BH₂⁶⁺ as an obtuse triangle: a lower bound from the local energy of a combination of Slater functions

An electron moves around these fixed nuclei, with positions (x, y, z) in bohr:
  1: charge 5 at (−0.004, 0.001, 0)
  2: charge 1 at (0.207, 0.454, 0)
  3: charge 1 at (0.26, −0.565, 0)
E is the ground-state energy. In atomic units, without the constant repulsion between the nuclei, H = −∇²/2 + V, where V is the sum over the nuclei of −(charge)/(distance from the nucleus). Write Δ for ∇².
A variational calculation with many Gaussians gives E ≈ −16.082 (computed). The task is to prove a lower bound without a basis set.

Terms that are alike share a coefficient, and are written as sums:
  Σ is over all the nuclei
  Σ_A is over nucleus 1
  Σ_C is over nucleus 3
  Σ_K is over the pair (1, 2), 0.50 apart
  Σ_L is over the pair (1, 3), 0.62 apart
  Σ_M is over the pair (2, 3), 1.0 apart
Inside a sum, a is the electron's distance from the first nucleus and b from the second. So |∇a| = 1 and Δa = 2/a, and c = ∇a·∇b is the cosine of the angle between the directions to the two nuclei. Also r² = x² + y² + z².

For a positive function P, which may have cusps but no kink across a surface, the local energy of φ = P is
  W = Hφ/φ = V − ΔP/(2P).
For any state ψ, integration by parts gives ⟨ψ|H − W|ψ⟩ = ∫|∇ψ − ψ∇φ/φ|²/2 ≥ 0, so E ≥ inf W (Barta's inequality). If P is a linear combination of fixed functions, W ≥ a given bound is one linear constraint on the coefficients for each point, so the best bound comes from linear programs, and needs no integrals. Only a few constraints are active. Adding a multiple of f to P changes W at the rate ((V − W)f − Δf/2)/P. The sum of these rates, weighted by the active constraints' Lagrange multipliers, is the rate at which the best bound starts to change, so it gives the coefficient's sign. The exception is an f that outgrows P far away, as a negative coefficient would then make P negative. Limits are for ε → 0⁺. Where W diverges, the constraint is that its leading coefficient is not negative, and the rates are those of that coefficient. The rates use the printed coefficients. Multipliers and optimized values are only computed. The multipliers add up to 1, apart from those where W diverges, and negligible ones are left out. “Proved” means that P > 0 and W ≥ the bound were verified for all configurations by interval arithmetic on boxes, with 1/r as a coordinate far away, and with each pole bounded through its coefficient. Proved bounds are rounded down, and the gaps and their percentages come from the bounds and E as printed.

Far away, W tends to −k²/2 if P falls off as exp(−kr), so the bound can only approach E if k ≤ √(−2E) ≈ 5.67. Start with equal orbitals on all the nuclei, P = Σ(exp(−5.1a)). At a nucleus, W has a pole with coefficient 5.1/P minus the charge. For one nucleus of each kind:
  nucleus 1: P ≈ 1.120, coefficient −0.446
  nucleus 2: P ≈ 1.084, coefficient 3.705
  nucleus 3: P ≈ 1.047, coefficient 3.871
A negative pole leaves W unbounded below, so this gives no bound.

Each new term comes from a scan of simple ones, with exponents and constants sized from the variational calculation. Every candidate in turn is added, with all the coefficients roughly optimized, and is set aside if that fails or makes them very large. One of the rest is picked by how close its bound comes to the computed E, with a penalty for a long formula. The other candidates shown are sampled afterwards, favouring those that gain, but leaving out any that beat it or nearly tie. Pairs of the candidates shown are tried too, though some may be skipped. A pair is kept only if it looks clearly better than those tried that include the term picked and have no tiny coefficient. The search also tries dropping a term that it added earlier. These tries are reported only when they are adopted.

Round 1. About 130 candidates are tried for a term βf, including these:
  f = Σ_A(exp(−5.1a)), Δf = Σ_A((26.01 − 10.2/a) exp(−5.1a)).
  f = Σ_A(a³ exp(−5.1a)), Δf = Σ_A((12a − 40.8a² + 26.01a³) exp(−5.1a)). It outgrows P far away, so β ≥ 0.
  f = Σ_K(exp(−7.5a − 7.5b)), Δf = Σ_K((−15/a − 15/b + 112.5(1 + c)) exp(−7.5a − 7.5b)).
  f = Σ_L(ab exp(−2.55a − 2.55b)), Δf = Σ_L((2a/b + 2b/a − 5.1a(2 + c) − 5.1b(2 + c) + 2c + 13.005ab(1 + c)) exp(−2.55a − 2.55b)). It outgrows P far away, so β ≥ 0.
  f = Σ_M(exp(−2.55a − 2.55b)/(a + b)), Δf = Σ_M((−5.1/(a(a + b)) − 5.1/(b(a + b)) + 13.005(1 + c)/(a + b) − 2/(a(a + b)²) − 2/(b(a + b)²) + 10.2(1 + c)/(a + b)² + 4(1 + c)/(a + b)³) exp(−2.55a − 2.55b)).
With all the coefficients optimized again:
  f | best β | bound
  Σ_A(exp(−5.1a)) | 8.7 | −17.9
  Σ_A(a³ exp(−5.1a)) | no bound
  Σ_K(exp(−7.5a − 7.5b)) | 12 | −29.9
  Σ_L(ab exp(−2.55a − 2.55b)) | no bound
  Σ_M(exp(−2.55a − 2.55b)/(a + b)) | −2.0 | −29.2
Keep Σ_A(exp(−5.1a)), so that P = Σ(exp(−5.1a)) + β Σ_A(exp(−5.1a)).
With β = 9, E ≥ −17.94 is proved, which leaves a gap of 1.9 to the computed E.
At the optimum, the active constraint is:
  (1) (0.12, 0.22, 0), 0.25 from nuclei 1 and 2: multiplier 1

Round 2. About 130 candidates are tried for a term γf, including these:
  f = Σ_K((a − b)² exp(−2.55a − 2.55b)), Δf = Σ_K((4(a − b)/a − 5.1(a − b)²/a − 4(a − b)/b − 5.1(a − b)²/b + 4(1 − c) + 13.005(1 + c)(a − b)²) exp(−2.55a − 2.55b)).
  f = y² exp(−10√(0.2 + r²)), Δf = (2 + 100r²y²/(0.2 + r²) + 10r²y²/((0.2 + r²)√(0.2 + r²)) − 70y²/√(0.2 + r²)) exp(−10√(0.2 + r²)).
  f = y² exp(−10√(0.05 + r²)), Δf = (2 + 100r²y²/(0.05 + r²) + 10r²y²/((0.05 + r²)√(0.05 + r²)) − 70y²/√(0.05 + r²)) exp(−10√(0.05 + r²)).
  f = Σ_M(exp(−5.1a − 2.55b)), Δf = Σ_M((−10.2/a − 5.1/b + 6.5025(5 + 4c)) exp(−5.1a − 2.55b)).
With all the coefficients optimized again:
  f | rate at (1) | best γ | bound
  Σ_K((a − b)² exp(−2.55a − 2.55b)) | −0.36 | −1.8 | −17.37
  y² exp(−10√(0.2 + r²)) | 0.0024 | 610 | −17.43
  y² exp(−10√(0.05 + r²)) | 0.022 | 62 | −17.40
  Σ_M(exp(−5.1a − 2.55b)) | 0.14 | 28 | −17.23
Some of their pairs, including the one that looked best, as γf + δg:
  f | g | best γ, δ | bound
  y² exp(−10√(0.2 + r²)) | y² exp(−10√(0.05 + r²)) | −160, 76 | −17.40
  Σ_K((a − b)² exp(−2.55a − 2.55b)) | y² exp(−10√(0.05 + r²)) | −4.9, 39 | −17.04
  Σ_K((a − b)² exp(−2.55a − 2.55b)) | Σ_M(exp(−5.1a − 2.55b)) | −2.5, 15 | −17.15
  Σ_K((a − b)² exp(−2.55a − 2.55b)) | y² exp(−10√(0.2 + r²)) | −4.5, 210 | −16.98
Keep Σ_K((a − b)² exp(−2.55a − 2.55b)) and y² exp(−10√(0.2 + r²)), so that P = Σ(exp(−5.1a)) + β Σ_A(exp(−5.1a)) + γ Σ_K((a − b)² exp(−2.55a − 2.55b)) + δy² exp(−10√(0.2 + r²)).
With δ = 200, γ = −4 and β = 17, E ≥ −17 is proved, which leaves a gap of 0.92.
At the optimum, the active constraints are:
  (1) (0.23, −0.06, 0), 0.24 from nucleus 1: multiplier 0.6
  (2) (0.24, −0.24, 0), 0.33 from nucleus 3: multiplier 0.35
  (3) (0.18, 0.34, 0), 0.12 from nucleus 2: multiplier 0.05

Round 3. So far k = 5.1. Try other values in P = Σ(exp(−ka)) + β Σ_A(exp(−ka)) + γ Σ_K((a − b)² exp(−0.5ka − 0.5kb)) + δy² exp(−10√(0.2 + r²)), optimizing the coefficients for each:
  k = 4: set aside (meaning that the optimization failed, or made a coefficient far larger)
  k = 4.5: set aside
  k = 4.9: set aside
  k = 5.1: −16.98
  k = 5.3: −17.38
  k = 5.6: −18.21
So k stays at 5.1.

Round 4. About 130 candidates are tried for a term ηf, including these:
  f = Σ_K((a² − b²) exp(−10a)), Δf = Σ_K((−60a + 20b²/a + 100a² − 100b² + 40bc) exp(−10a)).
  f = Σ_C(exp(−5.1a)), Δf = Σ_C((26.01 − 10.2/a) exp(−5.1a)).
  f = Σ_K(exp(−4.08a − 1.02b)), Δf = Σ_K((−8.16/a − 2.04/b + 1.0404(17 + 8c)) exp(−4.08a − 1.02b)).
  f = x exp(−5.1√(0.2 + r²))/(0.2 + r²), Δf = (−25.5x/((0.2 + r²)√(0.2 + r²)) − 10x/(0.2 + r²)² + 26.01r²x/(0.2 + r²)² + 25.5r²x/((0.2 + r²)²√(0.2 + r²)) + 8r²x/(0.2 + r²)³) exp(−5.1√(0.2 + r²)).
  f = Σ_M(b exp(−5.1a)), Δf = Σ_M((2/b − 10.2b/a + 26.01b − 10.2c) exp(−5.1a)). It outgrows P far away, so η ≥ 0.
  f = Σ_L((a + b) exp(−2.55a − 2.55b)), Δf = Σ_L((2/a − 5.1(a + b)/a + 2/b − 5.1(a + b)/b − 10.2(1 + c) + 13.005(1 + c)(a + b)) exp(−2.55a − 2.55b)). It outgrows P far away, so η ≥ 0.
  f = Σ_K(exp(−5.1a)/(0.3 + b)), Δf = Σ_K((−10.2/(a(0.3 + b)) + 26.01/(0.3 + b) − 2/(b(0.3 + b)²) + 10.2c/(0.3 + b)² + 2/(0.3 + b)³) exp(−5.1a)).
With all the coefficients optimized again:
  f | rates at (1), (2), (3) | weighted sum | best η | bound
  Σ_K((a² − b²) exp(−10a)) | 0.086, 0.048, 0.041 | 0.070 | 0.61 | −16.94
  Σ_C(exp(−5.1a)) | −0.15, 0.032, −0.042 | −0.081 | no gain (meaning under about 1% of what is left to gain)
  Σ_K(exp(−4.08a − 1.02b)) | 0.048, −0.023, 0.53 | 0.047 | 3.1 | −16.93
  x exp(−5.1√(0.2 + r²))/(0.2 + r²) | 0.32, 0.24, 0.089 | 0.28 | 2.2 | −16.64
  Σ_M(b exp(−5.1a)) | −0.17, −0.092, 3.0 | 0.016 | no gain
  Σ_L((a + b) exp(−2.55a − 2.55b)) | 0.00036, 0.16, −0.060 | 0.053 | 0.44 | −16.97
  Σ_K(exp(−5.1a)/(0.3 + b)) | −0.033, −0.19, 2.3 | 0.029 | no gain
Keep x exp(−5.1√(0.2 + r²))/(0.2 + r²), so that P = Σ(exp(−5.1a)) + β Σ_A(exp(−5.1a)) + γ Σ_K((a − b)² exp(−2.55a − 2.55b)) + δy² exp(−10√(0.2 + r²)) + ηx exp(−5.1√(0.2 + r²))/(0.2 + r²).
With η = 2.1, δ = 160, γ = −4 and β = 16, E ≥ −16.66 is proved, which leaves a gap of 0.58.
At the optimum, the active constraints are:
  (1) (0.08, 0.06, 0), 0.10 from nucleus 1: multiplier 0.56
  (2) (−0.25, 0.01, 0), 0.25 from nucleus 1: multiplier 0.16
  (3) (0.17, −0.31, 0), 0.27 from nucleus 3: multiplier 0.16
  (4) (0.16, 0.32, 0), 0.14 from nucleus 2: multiplier 0.12

Round 5. About 130 candidates are tried for a term ζf, including these:
  f = Σ_M((a − b)² exp(−2.55a − 2.55b)), Δf = Σ_M((4(a − b)/a − 5.1(a − b)²/a − 4(a − b)/b − 5.1(a − b)²/b + 4(1 − c) + 13.005(1 + c)(a − b)²) exp(−2.55a − 2.55b)).
  f = Σ_M((b² − a²) exp(−10b)), Δf = Σ_M((20a²/b − 60b − 100a² + 40ac + 100b²) exp(−10b)).
  f = Σ_M(a² exp(−5.1b)), Δf = Σ_M((6 − 10.2a²/b + 26.01a² − 20.4ac) exp(−5.1b)). It outgrows P far away, so ζ ≥ 0.
  f = z² exp(−5.1√(0.2 + r²))/(0.2 + r²), Δf = (2/(0.2 + r²) − 35.7z²/((0.2 + r²)√(0.2 + r²)) − 14z²/(0.2 + r²)² + 26.01r²z²/(0.2 + r²)² + 25.5r²z²/((0.2 + r²)²√(0.2 + r²)) + 8r²z²/(0.2 + r²)³) exp(−5.1√(0.2 + r²)).
  f = Σ_L(b exp(−5.1a)), Δf = Σ_L((2/b − 10.2b/a + 26.01b − 10.2c) exp(−5.1a)). It outgrows P far away, so ζ ≥ 0.
  f = Σ_K(exp(−7.5a − 7.5b)).
  f = Σ_L(exp(−2.55a − 2.55b)), Δf = Σ_L((−5.1/a − 5.1/b + 13.005(1 + c)) exp(−2.55a − 2.55b)).
With all the coefficients optimized again:
  f | rates at (1), (2), (3), (4) | weighted sum | best ζ | bound
  Σ_M((a − b)² exp(−2.55a − 2.55b)) | −0.031, −0.013, 0.021, 0.29 | 0.019 | 7.0 | −16.60
  Σ_M((b² − a²) exp(−10b)) | 0.00031, 0.00077, 0.59, −0.00057 | 0.095 | 0.36 | −16.62
  Σ_M(a² exp(−5.1b)) | −0.048, −0.036, −0.66, −0.015 | −0.14 | no gain
  z² exp(−5.1√(0.2 + r²))/(0.2 + r²) | −0.045, −0.059, −0.054, −0.050 | −0.049 | −2.1 | −16.56
  Σ_L(b exp(−5.1a)) | 0.032, 0.19, −0.47, −0.033 | −0.031 | no gain
  Σ_K(exp(−7.5a − 7.5b)) | 0.089, −0.017, −0.0054, 0.48 | 0.10 | 2.2 | −16.58
  Σ_L(exp(−2.55a − 2.55b)) | −0.228, −0.0620, 0.918, −0.0936 | −0.0020 | no gain
Keep z² exp(−5.1√(0.2 + r²))/(0.2 + r²), so that P = Σ(exp(−5.1a)) + β Σ_A(exp(−5.1a)) + γ Σ_K((a − b)² exp(−2.55a − 2.55b)) + δy² exp(−10√(0.2 + r²)) + ηx exp(−5.1√(0.2 + r²))/(0.2 + r²) + ζz² exp(−5.1√(0.2 + r²))/(0.2 + r²).
With ζ = −2, η = 2, δ = 160, γ = −4 and β = 16, E ≥ −16.57 is proved, which leaves a gap of 0.49.
At the optimum, the active constraints are:
  (1) (0.08, 0.06, 0), 0.10 from nucleus 1: multiplier 0.36
  (2) (−0.12, 0, 0.25), 0.28 from nucleus 1: multiplier 0.35
  (3) (0.17, −0.31, 0), 0.27 from nucleus 3: multiplier 0.21
  (4) (0.16, 0.32, 0), 0.14 from nucleus 2: multiplier 0.08

Round 6. About 120 candidates are tried for a term κf, including these:
  f = Σ_A(a exp(−15a)), Δf = Σ_A((2/a − 60 + 225a) exp(−15a)).
  f = Σ_L(exp(−5.1a)/(0.3 + b)), Δf = Σ_L((−10.2/(a(0.3 + b)) + 26.01/(0.3 + b) − 2/(b(0.3 + b)²) + 10.2c/(0.3 + b)² + 2/(0.3 + b)³) exp(−5.1a)).
  f = Σ_M((b − a) exp(−5.1b)), Δf = Σ_M((−2/a + 2/b − 10.2(b − a)/b + 10.2(c − 1) + 26.01(b − a)) exp(−5.1b)).
  f = Σ_K(exp(−1.02a − 4.08b)), Δf = Σ_K((−2.04/a − 8.16/b + 1.0404(17 + 8c)) exp(−1.02a − 4.08b)).
  f = Σ_C(exp(−5.1a)/(0.3 + a)), Δf = Σ_C((−10.2/(a(0.3 + a)) + 26.01/(0.3 + a) − 2/(a(0.3 + a)²) + 10.2/(0.3 + a)² + 2/(0.3 + a)³) exp(−5.1a)).
  f = Σ_K(exp(−7.5a − 7.5b)).
  f = Σ_K(a² exp(−5.1b)), Δf = Σ_K((6 − 10.2a²/b + 26.01a² − 20.4ac) exp(−5.1b)). It outgrows P far away, so κ ≥ 0.
With all the coefficients optimized again:
  f | rates at (1), (2), (3), (4) | weighted sum | best κ | bound
  Σ_A(a exp(−15a)) | 0.11, −0.023, −0.021, −0.021 | 0.025 | 0.67 | −16.55
  Σ_L(exp(−5.1a)/(0.3 + b)) | −0.040, −0.078, 1.0, −0.32 | 0.14 | 0.33 | −16.53
  Σ_M((b − a) exp(−5.1b)) | 0.0016, 0.030, 0.47, 0.019 | 0.11 | 0.66 | −16.50
  Σ_K(exp(−1.02a − 4.08b)) | −0.356, −0.0841, −0.0658, 2.52 | 0.030 | no gain
  Σ_C(exp(−5.1a)/(0.3 + a)) | −0.17, −0.089, −0.31, −0.046 | −0.16 | −0.14 | −16.54
  Σ_K(exp(−7.5a − 7.5b)) | 0.089, −0.017, −0.0054, 0.48 | 0.063 | 1.5 | −16.53
  Σ_K(a² exp(−5.1b)) | −0.050, −0.022, −0.0068, −0.65 | −0.079 | no gain
Keep Σ_M((b − a) exp(−5.1b)), so that P = Σ(exp(−5.1a)) + β Σ_A(exp(−5.1a)) + γ Σ_K((a − b)² exp(−2.55a − 2.55b)) + δy² exp(−10√(0.2 + r²)) + ηx exp(−5.1√(0.2 + r²))/(0.2 + r²) + ζz² exp(−5.1√(0.2 + r²))/(0.2 + r²) + κ Σ_M((b − a) exp(−5.1b)).
With κ = 0.66, ζ = −2.5, η = 1.9, δ = 60, γ = −4 and β = 14.7, E ≥ −16.52 is proved, which leaves a gap of 0.44.
At the optimum, the active constraints are:
  (1) (0.07, 0.05, 0), 0.089 from nucleus 1: multiplier 0.48
  (2) (−0.1, 0, 0.28), 0.30 from nucleus 1: multiplier 0.27
  (3) (0.13, −0.36, 0), 0.24 from nucleus 3: multiplier 0.14
  (4) (0.14, 0.32, 0), 0.15 from nucleus 2: multiplier 0.11
  (5) (0.26 + ε, −0.565, 0), on nucleus 3: the coefficient of 1/ε in W, multiplier 0.01

Round 7. About 120 candidates are tried for a term νf, including these:
  f = x² exp(−5.1√(0.2 + r²))/(0.2 + r²), Δf = (2/(0.2 + r²) − 35.7x²/((0.2 + r²)√(0.2 + r²)) − 14x²/(0.2 + r²)² + 26.01r²x²/(0.2 + r²)² + 25.5r²x²/((0.2 + r²)²√(0.2 + r²)) + 8r²x²/(0.2 + r²)³) exp(−5.1√(0.2 + r²)).
  f = Σ_M(exp(−5.1b)/(0.3 + a)), Δf = Σ_M((−10.2/(b(0.3 + a)) + 26.01/(0.3 + a) − 2/(a(0.3 + a)²) + 10.2c/(0.3 + a)² + 2/(0.3 + a)³) exp(−5.1b)).
  f = x exp(−5.1√(0.05 + r²))/(0.05 + r²), Δf = (−25.5x/((0.05 + r²)√(0.05 + r²)) − 10x/(0.05 + r²)² + 26.01r²x/(0.05 + r²)² + 25.5r²x/((0.05 + r²)²√(0.05 + r²)) + 8r²x/(0.05 + r²)³) exp(−5.1√(0.05 + r²)).
  f = Σ_L((a − b) exp(−5.1a)), Δf = Σ_L((2/a − 10.2(a − b)/a − 2/b + 10.2(c − 1) + 26.01(a − b)) exp(−5.1a)).
  f = Σ_M(exp(−5.1b)/(1 + a)), Δf = Σ_M((−10.2/(b(1 + a)) + 26.01/(1 + a) − 2/(a(1 + a)²) + 10.2c/(1 + a)² + 2/(1 + a)³) exp(−5.1b)).
With all the coefficients optimized again:
  f | rates at (1), (2), (3), (4), (5) | weighted sum | best ν | bound
  x² exp(−5.1√(0.2 + r²))/(0.2 + r²) | −0.041, −0.040, −0.030, −0.023, −0.0023 | −0.037 | −2.6 | −16.43
  Σ_M(exp(−5.1b)/(0.3 + a)) | −0.21, −0.063, 1.1, 0.048, 3.1 | 0.072 | no gain
  x exp(−5.1√(0.05 + r²))/(0.05 + r²) | 2.8, −0.58, 0.17, 0.21, −0.021 | 1.2 | 0.054 | −16.46
  Σ_L((a − b) exp(−5.1a)) | −0.41, 0.0044, 0.66, 0.066, 0.015 | −0.096 | −0.15 | −16.50
  Σ_M(exp(−5.1b)/(1 + a)) | −0.12, −0.037, 0.58, −0.012, 2.0 | 0.032 | no gain
Keep x² exp(−5.1√(0.2 + r²))/(0.2 + r²), so that P = Σ(exp(−5.1a)) + β Σ_A(exp(−5.1a)) + γ Σ_K((a − b)² exp(−2.55a − 2.55b)) + δy² exp(−10√(0.2 + r²)) + ηx exp(−5.1√(0.2 + r²))/(0.2 + r²) + ζz² exp(−5.1√(0.2 + r²))/(0.2 + r²) + κ Σ_M((b − a) exp(−5.1b)) + νx² exp(−5.1√(0.2 + r²))/(0.2 + r²).
With ν = −2.6, κ = 0.66, ζ = −3, η = 1.3, δ = 80, γ = −4.5 and β = 15, E ≥ −16.44 is proved, which leaves a gap of 0.36.

In all, P = Σ(exp(−5.1a)) + 15 Σ_A(exp(−5.1a)) − 4.5 Σ_K((a − b)² exp(−2.55a − 2.55b)) + 80y² exp(−10√(0.2 + r²)) + 1.3x exp(−5.1√(0.2 + r²))/(0.2 + r²) − 3z² exp(−5.1√(0.2 + r²))/(0.2 + r²) + 0.66 Σ_M((b − a) exp(−5.1b)) − 2.6x² exp(−5.1√(0.2 + r²))/(0.2 + r²)
gives E ≥ −16.44. The gap is 2.2% of the binding energy, −E.